Delsarte–Yudin and Cohn–Woo three-point bounds for 44 particles on the sphere S⁵ with the softened repulsion 1/(r² + 1.2)^(3/2)

N = 44 classical particles lie on the unit sphere in ℝ⁶, and r is the chord between two. The energy E sums 1/(r² + 1.2)^(3/2) over all 946 pairs, and E₀ is its minimum.

Bounds are rounded outwards (lower ones down, upper ones up). The percentages that pairs and triples leave or close come from the printed bounds.

With t = x·y = 1 − r²/2, a pair has f(t) = 1/(3.2 − 2t)^(3/2). The zonal polynomials of S⁵ are P₁ = t, P₂ = (6t² − 1)/5, P₃ = (8t³ − 3t)/5, P₄ = (80t⁴ − 48t² + 3)/35, P₅ = (24t⁵ − 20t³ + 3t)/7, P₆ = (112t⁶ − 120t⁴ + 30t² − 1)/21, … By the addition theorem, each structure factor S_k = 1 + (1/22) Σ_pairs P_k(t) is a sum of squares. For h = Σ c_k P_k,
E = 968 c₀ − 22 h(1) + Σ_pairs (f − h) + 22 Σ_(k≥1) c_k S_k,
so E₀ ≥ 968 c₀ − 22 h(1) if h ≤ f and c₁, c₂, … ≥ 0.

Where should h touch f? The uniform moments are ⟨t^j⟩ = 0, 1/6, 0, 1/16, 0, 1/32, … If S₁ to S_m vanished, a particle's 43 partners would have Σ t^j = 44⟨t^j⟩ − 1 = −1, 19/3, −1, 7/4, −1, 3/8, … up to j = m. Rule m, the Gauss or Radau quadrature for these sums, puts w partners at each root t of a polynomial. As f's derivatives are nonnegative, its Hermite interpolant there is an h ≤ f. Each has c_k ≥ 0, and proves E₀ ≥ 22 Σ w f. The last column is the rule's own 1 + Σ w P_(m+1)(t), which no real configuration can make negative. All entries are calculated from the unrounded t and w.
m | polynomial | t (w) | f(t) | lower bound | S_(m+1)
1 | 43t + 1 | −0.023 (43) | 0.1710 | 161.7 | −7.6
2 | (t + 1)(63t − 8) | −1 (5.73), 0.127 (37.27) | 0.08433, 0.1978 | 172.77 | −7.4
3 | 111t² + 15t − 16 | −0.453 (19.03), 0.318 (23.97) | 0.1202, 0.2436 | 178.766 | −1.6
4 | (t + 1)(64t² − t − 8) | −1 (1.09), −0.346 (21.28), 0.361 (20.62) | 0.08433, 0.1303, 0.2565 | 179.3936 | −0.25
5 | 136t³ + 120t² − 21t − 15 | −0.920 (1.6), −0.328 (21.14), 0.366 (20.26) | 0.08839, 0.1321, 0.2578 | 179.4239 | 3.6
At m = 6, the rule has a root outside (−1, 1). Rule 5 has S₇ = 1.0, S₈ = −0.17, S₉ = 0.80, S₁₀ = 1.4, S₁₁ = 1.1. Imposing S_k ≥ 0 up to k = 20 gives 179.4245.

For an explicit h of degree 5, round the nodes to −0.9, −0.9, −0.35, −0.35, 0.35, 0.35 (doubled where h is tangent). Calculated unrounded and shown to 7 decimals, f's divided differences are
order 0: 0.0894427, 0.0894427, 0.1298384, 0.1298384, 0.2529822, 0.2529822
order 1: 0.0536656, 0.0734467, 0.0998757, 0.1759198, 0.3035787
order 2: 0.0359655, 0.0480528, 0.1086344, 0.1823698
order 3: 0.0219768, 0.0484653, 0.1053363
order 4: 0.0211908, 0.0454968
order 5: 0.0194448
h = 0.0894427 + 0.0536656(t + 0.9) + 0.0359655(t + 0.9)² + 0.0219768(t + 0.9)²(t + 0.35) + 0.0211908(t + 0.9)²(t + 0.35)² + 0.0194448(t + 0.9)²(t + 0.35)²(t − 0.35)
= 0.1745316 + 0.1633079t + 0.1300678t² + 0.1005724t³ + 0.0629972t⁴ + 0.0194448t⁵
= 0.2001469 + 0.2046684 P₁ + 0.1398884 P₂ + 0.0729852 P₃ + 0.0275613 P₄ + 0.0056714 P₅.
Here f − h = (t + 0.9)²(t + 0.35)²(t − 0.35)² f⁽⁶⁾(ξ)/720 ≥ 0, h(1) = 0.650922 and E₀ ≥ 179.421.

Could real particles follow rule 5? Call its shells A, B, C. The polynomials ℓ_a = Σ ℓ_ak P_k that are 1 on shell a and 0 on the others are 0.0615 − 0.0493 P₁ + 1.0954 P₂, 0.4131 − 1.3505 P₁ − 2.0301 P₂, 0.5254 + 1.3998 P₁ + 0.9348 P₂. Sums of their products would be uniform averages, so a pair in shell c, at t, would carry 44 Σ ℓ_ak ℓ_bk P_k(t)/n_k − ℓ_a(1)δ_bc − ℓ_b(1)δ_ac triangles with the other sides a and b, where n_k = 1, 6, 20 counts harmonics. The table uses the unrounded t and ℓ, and takes each triangle on one of its sides.
ab on c | Gram determinant | count
AA on A | −3.095 | 0.087
AB on A | −1.355 | −0.354
AC on A | −0.207 | 0.864
BB on A | −0.259 | 2.6
BC on A | 0.133 | 18.898
CC on A | −0.359 | 0.497
BB on B | 0.607 | 8.415
BC on B | 0.73 | 11.534
CC on B | 0.538 | 7.297
CC on C | 0.697 | 11.603
The count is negative for AB on A. The count is positive, although a negative determinant forbids the triangle, for AA on A, AC on A, BB on A and CC on A.

For three distinct particles x, y, z let u = x·y, v = x·z, p = y·z − uv and q = (1 − u²)(1 − v²). The zonal polynomials of the azimuths about x become Q₀ = 1, Q₁ = p, Q₂ = (5p² − q)/4, Q₃ = (7p³ − 3pq)/4, Q₄ = (21p⁴ − 14p²q + q²)/8, Q₅ = (33p⁵ − 30p³q + 5pq²)/8, … Averaged over triples, M_k[i, j] = 42⟨u^i v^j Q_k⟩ + ⟨u^(i+j) (1 − u²)^k⟩ is positive semidefinite, by the same addition theorem, and the Gram determinant requires q ≥ p². A semidefinite program adds this up to total degree D, and interval arithmetic verifies its bound.
D | moments | nearest shells t (w) with w > 0.06, uncertified | lower bound | seconds
10 | 66 | −1 (0.8), −0.93 (0.3), −0.39 (15.1), −0.18 (7), 0.37 (19.8) | 179.4347 | 1.5
12 | 101 | …, −0.41 (10.6), −0.27 (10.6), 0.12 (1.4), 0.37 (18.3), 0.45 (1.1) | 179.4422 | 1.2
14 | 146 | …, −0.49 (2.1), −0.35 (17.5), −0.08 (2.1), 0.29 (5), 0.39 (15.2) | 179.44526 | 3.6
16 | 203 | …, −0.37 (17.8), −0.17 (3.5), 0.16 (0.9), 0.35 (16.1), 0.42 (3.6) | 179.44711 | 10
At D = 16 the partners aren't all resolved into sharp shells. Each t is a group's mean, and the rms spread about the means is 0.03.

The best of 1000 numerical descents has, numerically, 2 kinds of site (32 + 12). Its pairs lie at t = −1 (×22), −0.408 (×192), −1/3 (×240), 0 (×60), 1/3 (×240), 0.408 (×192), where f = 0.08433, 0.1242, 0.1315, 0.1747, 0.2480, 0.2718 (at the unrounded t). Its verified energy gives 179.44711 ≤ E₀ ≤ 179.45237. Random positions average 190.54, so the correlation energy (the amount that the upper bound saves) is 11.09. Pairs alone leave 0.25% of the correlation energy. Triples close 36.6% of that at D = 10, 63.5% at D = 12, 74.5% at D = 14 and 81.1% at D = 16, leaving 0.047%.

At D = 12 the gain over pairs (uncertified) falls to 92% without M₀, 45% without M₁, 47% without M₂ and 67% without M₃. It stays above 95% without any one of q ≥ p², M₄ and M₅. These tests don't cover the other constraints. At D = 16, S₁ to S₉ are 0, 0, 0, 0.0011, 0.012, 3.9, 0.10, 0.91, 0.024 in the relaxed optimum (where 0 means under 10⁻⁴) and 0, 0, 0, 0.0096, 0, 3.9, 0, 1.0, 0 in the trial. On the trial, the certificate's slack comes from M₃ (47%), M₀ (20%), M₄ (20%), penalized triangles (13%) and smaller terms (under 1%).